Ground-state phase diagram of the Ising model on the fcc lattice of corners and face centres

The infinite fcc lattice of corners and face centres consists of the integer points (x, y, z) with no odd coordinate (type A) or two (type B), with metric R² = x² + y² + z². Each site has a spin σ = ±1, and H = Σ J σᵢσⱼ − Σ h σᵢ, counting each pair once, with couplings labelled by symmetry class.

class | R² | example | pairs per site
1 | 2 | (0,0,0) to (1,1,0), A–B | 3
1′ | 2 | (1,1,0) to (1,0,1), B–B | 3

Bound the ground-state energy per site, E₀, for all real J₁, J₁′, h_A and h_B.

With spatial averages M = ⟨σ⟩ and C = ⟨σᵢσⱼ⟩, the energy per site is E = −(1/4)h_A M_A − (3/4)h_B M_B + 3J₁C₁ + 3J₁′C₁′. An inequality that holds in every state of a small cluster can be averaged over all the cluster's symmetry images. That makes it a linear constraint on these moments in any configuration, periodic or not. Below, a, b, c, … are the values on a cluster's sites, in order, and brackets give the classes of their pairs. A star marks the image under reversal of all spins.

On the pair a (0,0,0), b (1,1,0) [types AB; in class 1], L₁ = ⟨(1−a)(1−b)⟩ = 1 − M_A − M_B + C₁ ≥ 0.
On the sites of L₁, L₂ = ⟨(1−a)(1+b)⟩ = 1 − M_A + M_B − C₁ ≥ 0.
On (1,1,0), (1,0,1) [types BB; in class 1′], L₃ = ⟨(1−a)(1−b)⟩ = 1 − 2M_B + C₁′ ≥ 0.
On the equilateral triangle a (0,0,0), b (1,1,0), c (1,0,1) [types ABB; ab, ac in class 1; bc in 1′], ⟨(b+c−a)²⟩ = 3 − 4C₁ + 2C₁′ ≥ 1, as the sum is odd, so L₄ = 1 − 2C₁ + C₁′ ≥ 0.
On (1,1,0), (1,0,1), (0,1,1) [types BBB; all pairs in class 1′], (a+b+c)² ≥ 1 gives L₅ = 1 + 3C₁′ ≥ 0.
On the sites of L₄, (a+b+c)² ≥ 1 gives L₆ = 1 + 2C₁ + C₁′ ≥ 0.
On the regular tetrahedron a (0,0,0), b (1,1,0), c (1,0,1), d (0,1,1) [types ABBB; ab, ac, ad in 1; bc, bd, cd in 1′], ⟨(a+b+c+d−1)²⟩ = 5 − 2M_A − 6M_B + 6C₁ + 6C₁′ ≥ 1, so L₇ = 2 − M_A − 3M_B + 3C₁ + 3C₁′ ≥ 0.
On the sites of L₇, ⟨(b+c+d−a+1)²⟩ = 5 − 2M_A + 6M_B − 6C₁ + 6C₁′ ≥ 1, so L₈ = 2 − M_A + 3M_B − 3C₁ + 3C₁′ ≥ 0.

These and their starred images, with the obvious 1 − C₁′ ≥ 0, enclose a polytope with 8 vertices, listed here up to reversal. As E is linear, its least value at a vertex bounds E₀ from below.

vertex | k with Lₖ = 0 | M_A | M_B | C₁ | C₁′ | E
I | 1, 2, 2*, 3, 4, 8* | 1 | 1 | 1 | 1 | (12J₁ + 12J₁′ − h_A − 3h_B)/4
II | 1, 2, 3, 4, 5, 7, 8, 8* | 1 | 1/3 | 1/3 | −1/3 | (4J₁ − 4J₁′ − h_A − h_B)/4
III | 1, 2, 3*, 5, 6, 7, 7*, 8 | 1 | −1/3 | −1/3 | −1/3 | (h_B − 4J₁ − 4J₁′ − h_A)/4
IV | 1, 1*, 2*, 3, 6, 7 | −1 | 1 | −1 | 1 | (12J₁′ + h_A − 12J₁ − 3h_B)/4

Periodic structures realize these:
I: σ = +1 everywhere.
II: σ = −1 only at (0,1,1), with periods (2,0,0), (0,2,0), (0,0,2) (4-site cell).
III: σ = −1 only where y ≡ 1 mod 2 (4-site cell).
IV: σ = −1 on type A and σ = +1 on type B.

As all 8 are realized, the bound is always exact. A realized vertex is a ground state wherever no adjacent vertex (in brackets) is lower, for example:
II: 4J₁ + 8J₁′ ≥ h_B (I), 4J₁ + 8J₁′ + h_A + 2h_B ≥ 0 (I*), h_A + h_B ≥ 0 (II*), h_B ≥ 4J₁ (III), h_A ≥ 4J₁ (III*), 8J₁′ + h_A ≥ 8J₁ + h_B (IV).
III: 8J₁ + 8J₁′ + h_A + h_B ≥ 0 (I*), 4J₁ ≥ h_B (II), 4J₁ + h_A ≥ 0 (II*), h_A ≥ h_B (III*), 8J₁′ + h_A ≥ 4J₁ + 2h_B (IV), 8J₁′ + h_B ≥ 4J₁ (IV*).
IV: 12J₁ ≥ h_A (I), 4J₁ + h_B ≥ 0 (I*), 8J₁ + h_B ≥ 8J₁′ + h_A (II), 4J₁ + 2h_B ≥ 8J₁′ + h_A (III), 4J₁ + h_B ≥ 8J₁′ (III*), 3h_B ≥ h_A (IV*).

The last table starts from the box in which each moment has its own range, and admits the Lₖ by cluster size. It counts the region's vertices and those that a structure realizes. The searches whose results were kept took under 0.01 s, with candidate clusters and inequalities already listed.

inequalities | vertices | realized | relative volume
none | 16 | 4 | 6.75
up to 2 sites | 8 | 4 | 1.41
up to 3 sites | 12 | 8 | 1.06
up to 4 sites | 8 | 8 | 1.00